Moment hierarchy for the spin-1/2 anisotropic XY model on an eight-coordinated tetragonal net, J = (1, 1, 1), η = 0.5

Spins 1/2 with Pauli matrices X, Y, Z sit on an infinite eight-coordinated tetragonal net. Its 3D cell has four sites (A1 to A4), and A2(−1,0,0) is A2 shifted by (−1,0,0) cells. Each cell's 16 bonds form three symmetry classes:
class 1, J₁ = 1: A1–A2, A1–A2(−1,0,0), A3–A4(0,1,−1), A3–A4(1,1,−1) (making chains)
class 2, J₂ = 1: A1–A3, A1–A4(0,0,−1), A2–A3(0,0,1), A2–A4 (making squares)
class 3, J₃ = 1: A1–A3(0,−1,0), A1–A3(−1,−1,0), A1–A4, A1–A4(−1,0,0), A2–A3, A2–A3(1,0,0), A2–A4(0,1,0), A2–A4(1,1,0) (making one-dimensional strands)
H = Σ J (XᵢXⱼ + η YᵢYⱼ) counts each bond once, with η = 0.5. Bound the ground-state energy per site, e.

Bounds and proved ranges are rounded outwards (lower ends down, upper ends up). Gaps and percentages come from the printed numbers.

Let x₁, x₂, x₃ be the means of ⟨XX⟩ over each class and y₁, y₂, y₃ those of ⟨YY⟩ over each class. Then e = x₁ + x₂ + 2x₃ + 0.5 y₁ + 0.5 y₂ + y₃. Squares give a first bound. Products are symmetrized, so that anticommuting strings cancel, and a string outside H is bounded by ±1.
Call A1 site 0 and A2, A2(−1,0,0), A3, A4(0,0,−1), A4, A3(0,−1,0), A4(−1,0,0), A3(−1,−1,0) sites 1 to 8, with T₁ = X₀X₁+X₀X₂, T₂ = X₀X₃+X₀X₄, T₃ = X₀X₅+X₀X₆+X₀X₇+X₀X₈, T₄ = Y₀Y₁+Y₀Y₂, T₅ = Y₀Y₃+Y₀Y₄ and T₆ = Y₀Y₅+Y₀Y₆+Y₀Y₇+Y₀Y₈. For V = 7.4 + T₁ + T₂ + 0.9 T₃ + 0.5 T₄ + 0.5 T₅ + 0.5 T₆,
  0 ≤ V² = 54.76 + 14.8 T₁ + 14.8 T₂ + 13.32 T₃ + 7.4 T₄ + 7.4 T₅ + 7.4 T₆ + T₁² + 2T₁T₂ + 1.8 T₁T₃ + T₁T₄ + T₁T₅ + T₁T₆ + T₂² + 1.8 T₂T₃ + T₂T₄ + T₂T₅ + T₂T₆ + 0.81 T₃² + 0.9 T₃T₄ + 0.9 T₃T₅ + 0.9 T₃T₆ + 0.25 T₄² + 0.5 T₄T₅ + 0.5 T₄T₆ + 0.25 T₅² + 0.5 T₅T₆ + 0.25 T₆².
On average T₁ = 2x₁, T₂ = 2x₂, T₃ = 4x₃, T₄ = 2y₁, T₅ = 2y₂, T₆ = 4y₃, T₁² ≤ 4, T₁T₂ ≤ 2 + 2x₃, T₁T₃ ≤ 6 + 2x₂, T₁T₄ ≤ 2, T₁T₅ = 0, T₁T₆ = 0, T₂² ≤ 4, T₂T₃ ≤ 6 + 2x₁, T₂T₄ = 0, T₂T₅ ≤ 2, T₂T₆ = 0, T₃² ≤ 16, T₃T₄ = 0, T₃T₅ = 0, T₃T₆ ≤ 4, T₄² ≤ 4, T₄T₅ ≤ 2 + 2y₃, T₄T₆ ≤ 6 + 2y₂, T₅² ≤ 4, T₅T₆ ≤ 6 + 2y₁ and T₆² ≤ 16, so 33.2 x₁ + 33.2 x₂ + 57.28 x₃ + 15.8 y₁ + 15.8 y₂ + 30.6 y₃ ≥ −121.92.
Multiplying by 0.03012 gives e ≥ −3.67224 + R, with the remainder R = 0.00002 x₁ + 0.00002 x₂ + 0.27473 x₃ + 0.02411 y₁ + 0.02411 y₂ + 0.07833 y₃ (rounded away from zero). Since x₁ ≥ −1, x₂ ≥ −1, x₃ ≥ −1, y₁ ≥ −1, y₂ ≥ −1 and y₃ ≥ −1, R ≥ −0.40132. So e ≥ −4.0736.

Any state bounds e from above. These repeat a unit along the given cell vectors, perhaps with commuting or disjoint gates on top, so that interval arithmetic can evaluate them on the infinite lattice.
optimized unit | repeated by | e ≤
four unentangled spins | (1,0,0) (0,1,0) (0,0,1) | −2 + 10⁻⁶
four spins with 16 commuting gates exp(−iθSᶻSᶻ), one a bond, in local axes | (1,0,0) (0,1,0) (0,0,1) | −2.0669
one 16-site cluster | (1,1,1) (1,−1,−1) (0,1,−1) | −2.0379
one 16-site cluster joined by four 4-site gates | (2,1,−1) (1,0,1) (0,1,1) | −2.0544

The matrix ⟨P†Q⟩ over any list of operators is positive semidefinite in every state. A ground state averaged over symmetries keeps its energy, so entries can be equated under translations and 8 point operations, and many vanish or coincide by spin symmetries and time reversal. Optimizing over the remaining entries, or moments, is a semidefinite program, whose dual certificate is verified in interval arithmetic. The list is centred on A1, with 1 included, and reach is the sum of an operator's sites' distances from the centre, in bonds. For example, with A1, A2, A3, A4 as sites 0 to 3, the matrix's real part includes
P \ Q | X₀ | X₁ | X₂ | iZ₀Y₂ | iZ₀Y₃
X₀ | 1 | x₁ | x₂ | y₂ | y₃
X₁ | x₁ | 1 | x₃ | 0 | 0
X₂ | x₂ | x₃ | 1 | −⟨Z₀Z₂⟩ | 0
iZ₀Y₂ | y₂ | 0 | −⟨Z₀Z₂⟩ | 1 | ⟨Y₂Y₃⟩
iZ₀Y₃ | y₃ | 0 | 0 | ⟨Y₂Y₃⟩ | 1

rung | operators added (how many) | moments | e ≥ | relative gap to −2.0669 | seconds
1 | X, Y, Z to reach 1 (27); H's own bond strings to reach 1 (16) | 42 | −2.5914 | 25% | <0.1
2 | X, Y, Z to reach 3 (315); H's own bond strings to reach 2 (28) | 756 | −2.3780 | 15% | 0.9
3 | other Pauli strings on bonds to reach 2 (98) | 1113 | −2.1577 | 4.4% | 2
4 | X, Y, Z to reach 4 (657); H's own bond strings to reach 3 (116) | 3306 | −2.1518 | 4.1% | 22
Here and below, a list inherits the bound of any list that it contains, where that is higher than its own solve gave.

Starting from rung 3's −2.1577, each group of operators is either dropped or extended by one shell, and the extensions' gains were used to choose rung 4:
operators | e ≥ if dropped | next reach (how many) | moments | e ≥ if extended
X, Y, Z | −2.2566 | 4 (657) | 1908 | −2.1518
H's own bond strings | −2.3201 | 3 (116) | 2511 | −2.1577
other Pauli strings on bonds | −2.3780 | not run | – | –
Dropping other Pauli strings on bonds costs most, 0.2203 or 243% of that rung's gap. Of the extensions that were run, that of X, Y, Z gains most, 0.0059 or 6.5% of that rung's gap.

Rung 4 raises the −4.0736 worked out above to −2.1518, with a separate certificate that isn't printed. So −2.1518 ≤ e ≤ −2.0669, which is 0.0669 to 0.1518 below the unentangled state's −2. Diagonalizing 16 sites with periods (2,0,0) (1,1,−1) (0,1,1) gives an uncertified −2.0703. Minimizing and maximizing a mean under rung 3 and e ≤ −2.0669 bounds it too.
symmetry-averaged mean | rung 4, uncertified | best trial state | proved range
x₁ | −0.074 | 0.965 | −0.988 to 0.985
x₂ | −0.051 | −0.968 | −0.988 to 0.985
x₃ | −0.862 | −0.969 | not run
y₁ | −0.092 | −0.037 | not run
y₂ | −0.084 | −0.067 | not run
y₃ | −0.215 | −0.074 | −0.462 to −0.005
XX on A1–A2(−1,−1,0) (2 steps) | 0.835 | not run | 0.373 to 0.993
XX on A1–A1(1,0,0) (2 steps) | 0.835 | not run | 0.450 to 0.992
XX on A1–A2(1,0,−1) (3 steps) | −0.195 | not run | −0.991 to 0.987
XX on A1–A2(−1,0,1) (3 steps) | −0.212 | not run | not run
XX on A1–A1(2,0,0) (4 steps) | 0.837 | not run | not run

At other values of η, rung 3 and a state with commuting gates, its repeating unit and angles chosen afresh for each row, give these bounds, beside some of the rung's uncertified means:
η | e ≥ | e ≤ | relative gap | y₁ | y₂ | y₃ | XX on A1–A2(−1,−1,0)
−0.1 | −2.0070 | −2.0030 | 0.20% | 0.03 | 0.03 | 0.04 | 0.99
0.1 | −2.0065 | −2.0029 | 0.18% | −0.02 | −0.02 | −0.04 | 0.99
0.3 | −2.0569 | −2.0252 | 1.6% | −0.06 | −0.06 | −0.13 | 0.94
0.7 | −2.3132 | −2.1251 | 8.9% | −0.13 | −0.11 | −0.34 | 0.67
0.9 | −2.5241 | −2.2510 | 12% | −0.16 | −0.13 | −0.45 | 0.51
1.3 | −3.0939 | −2.7970 | 11% | −0.16 | −0.09 | −0.67 | 0.28